Young-diagram inequalities for the SU(5) J₁–J₂ chain

For each n ∈ ℤ, the site aₙ has five states (colours), P swaps two sites, and

H = Σₙ [2 P(aₙ, aₙ₊₁) + P(aₙ, aₙ₊₂)].

Bound the ground-state energy per site, e, in exact rationals.

Bounds are rounded outwards (lower ones down, upper ones up), but values after ≈ are rounded to the nearest. The gap and percentages come from the printed bounds.

Averaged over n, let x = ⟨P(aₙ, aₙ₊₁)⟩ and y = ⟨P(aₙ, aₙ₊₂)⟩, so that e = 2x + y. A block here is two groups of sites, with one coupling inside each and one between them. The sum P(A) of all swaps in a group equals Σ(column − row) over the boxes of its Young diagram, which has at most five rows and is written by row lengths. The swaps across are P(A; B) = P(A ∪ B) − P(A) − P(B), and α⊗β → γ gives the diagrams of A, B and A ∪ B. A block's lowest level is a linear inequality on the means, and a linear program combines these.

Single bonds give x ≥ −1 and y ≥ −1, so e ≥ −2 − 1 = −3. Such blocks of three, four, five or six gain nothing in x and y alone.

Bring in the uncoupled p = ⟨P(aₙ, aₙ₊₃)⟩, which must cancel in the end:
- 2P(a₁, a₃; a₂) − P(a₁, a₃) is least for [11]⊗[1] → [111], at 2(−3 + 1) − (−1) = −3, tied with [2]⊗[1] → [21], so 4x − y ≥ −3.
- 2P(a₁, a₄; a₂) − P(a₁, a₄) is least for [11]⊗[1] → [111], at 2(−3 + 1) − (−1) = −3, tied with [2]⊗[1] → [21], so 2x + 2y − p ≥ −3.
- P(a₁, a₂, a₅, a₆; a₃, a₄) − P(a₃, a₄) is least for [1111]⊗[2] → [21111], at (−9 + 6 − 1) − 1 = −5, tied with [211]⊗[11] → [21111], [211]⊗[2] → [2211] and [22]⊗[2] → [222], so x + 4y + 2p ≥ −5.
Then e = (11/37)(4x − y) + (12/37)(2x + 2y − p) + (6/37)(x + 4y + 2p) ≥ −33/37 − 36/37 − 30/37 = −99/37 ≈ −2.6757. An optimal point is x = −35/37, y = −29/37, p = −17/37.

All two-group blocks of up to six among seven consecutive sites, with 6 unknowns, give e ≥ −93/35 ≈ −2.6571 from 4 inequalities, a separate certificate that is not printed. The uncoupled p was picked with hindsight, by trying subsets of the means in this program's certificate.

From above, take products of antisymmetrized blocks. A swap is −1 inside one, and between blocks its mean is the chance of equal colours. Periods of 1, 2, 3, 4 and 5 sites were searched.
- Single sites, repeated every three sites: give colour 1 to a₁, colour 2 to a₂ and colour 3 to a₃. Then x = 0 and y = 0, so e ≤ 0.
- Pairs, repeated every four sites: antisymmetrize a₁a₂ in colours {1, 2} and a₃a₄ in colours {3, 4}. Then x = (−2×1 + 2×0)/4 = −1/2 and y = 0, so e ≤ −1.
- Up to five sites, repeated every five sites: antisymmetrize a₁a₂a₃a₄a₅ in a singlet. Then x = (−4×1 + 1/5)/5 = −19/25 and y = (−3×1 + 2×1/5)/5 = −13/25, so e ≤ −51/25 = −2.04.

Numerically, weighted clusters of 7 sites certify e ≥ −2.536 (0.5 s), and a matrix-product state of bond dimension 32 certifies e ≤ −2.288 (5 s). The gap between the rational bounds −93/35 (from all two-group blocks) and −51/25 is 0.617, about 21% of the best upper bound's depth below the infinite-temperature energy of 0.6.

The matrix-product state has x = −0.873, y = −0.543 and p = −0.130 (uncertified).